Nucleation of superconductivity in a film in a reversing magnetic field

The linearized Ginzburg–Landau operator H = −∂²/∂x² + (−i∂/∂y − A(x))² + V(x) acts in the continuum strip, with ∂ψ/∂x = 0 at x = 0 and ∂ψ/∂x = 0 at x = 3. The field B = A′ is 1 for 0 < x < 1 and −0.5 for 1 < x < 3, and A(0) = 0. V is 0.5 for 0 < x < 1, and otherwise 0. Enclose E, the bottom of the spectrum.

Bounds are rounded outwards (lower ones down, upper ones up), and the least values of G and the parabolas' minima are rounded down. Gaps come from the printed numbers.

Here A = x and −½x + 1.5 in turn. For ψ = e^(iky)f(x), the potential for f is (A − k)² + V, with lowest level E(k).

From above, take f = 39 + 20x − 4x² on 0 < x < 3.
x | ∫f² | ∫f′² | ∫Af² | ∫A²f²
0 to 1 | 34403/15 | 784/3 | 7639/6 | 93473/105
1 to 3 | 114286/15 | 224/3 | 54719/15 | 247486/105
The best k is ⟨A⟩ ≈ 0.49645, with energy 0.0339 + 0.3276 − 0.2465 + 0.1157 (the last from V), so E ≤ 0.231.

At k = 0.5, for any continuous F, expanding ∫(f′ + Ff)² ≥ 0 bounds E(k) by the least of G = F′ − F² + (A − 0.5)² + V.
x | F | G | least
0 to 0.25 | −0.4x | 0.35 − x + 0.84x² | 0.152
0.25 to 0.5 | −0.03 − 0.28x | 0.4691 − 1.0168x + 0.9216x² | 0.191
0.5 to 0.75 | −0.03 − 0.28x | 0.4691 − 1.0168x + 0.9216x² | 0.188
0.75 to 1 | −0.32x | 0.43 − x + 0.8976x² | 0.184
1 to 1.25 | −0.44 + 0.12x | 0.9264 − 0.8944x + 0.2356x² | 0.176
1.25 to 1.5 | −0.49 + 0.16x | 0.9199 − 0.8432x + 0.2244x² | 0.160
1.5 to 1.75 | −0.55 + 0.2x | 0.8975 − 0.78x + 0.21x² | 0.175
1.75 to 2 | −0.55 + 0.2x | 0.8975 − 0.78x + 0.21x² | 0.173
2 to 2.25 | −0.55 + 0.2x | 0.8975 − 0.78x + 0.21x² | 0.177
2.25 to 2.5 | −0.46 + 0.16x | 0.9484 − 0.8528x + 0.2244x² | 0.165
2.5 to 2.75 | −0.36 + 0.12x | 0.9904 − 0.9136x + 0.2356x² | 0.178
2.75 to 3 | −0.14 + 0.04x | 1.0204 − 0.9888x + 0.2484x² | 0.179
The boundary terms have the right sign, as F(0) = 0 ≥ 0 and F(3) = −0.02 ≤ 0, so E(0.5) ≥ 0.152, against an uncertified estimate of 0.215.

A ranges from 0 to 1, and beyond those k the potential only rises. In between, E(k) − k² is a minimum of functions linear in k, so it's concave and lies above its chords. Fine step potentials bound E(k) at each node:
k | E(k) ≥ | parabola below E back to the last node (rounded) | its minimum
0 | 0.407 | – | –
0.4 | 0.217 | k² − 0.8750k + 0.4070 | 0.217 at 0.4
0.5 | 0.214 | k² − 0.9300k + 0.4290 | 0.212 at 0.47
1 | 0.466 | k² − 0.9960k + 0.4620 | 0.214 at 0.5
The weakest stretch, 0.4 to 0.5, gives E ≥ 0.212.

Finite elements at k = 0.467 give E ≤ 0.213883. Adding nodes where the bound is weakest, with each E(k) bounded to five places:
nodes | weakest k | lower | gap/max abs(B) | seconds
2 | 0.47 | 0.186 | 0.028 | 0.07
4 | 0.47 | 0.21360 | 2.8e-4 | 0.1
5 | 0.46 | 0.213827 | 5.6e-5 | 0.1
With 5 nodes, the parabolas stay above the unrounded upper bound outside [0.4, 0.5], so any minimizing k lies there.

At k = 0.467, ⟨x⟩ ≈ 1.78, ⟨(A − k)²⟩ ≈ 0.0798 and E″ ≈ 1.8, and the regions hold 0.2026 and 0.7974 of the state (uncertified).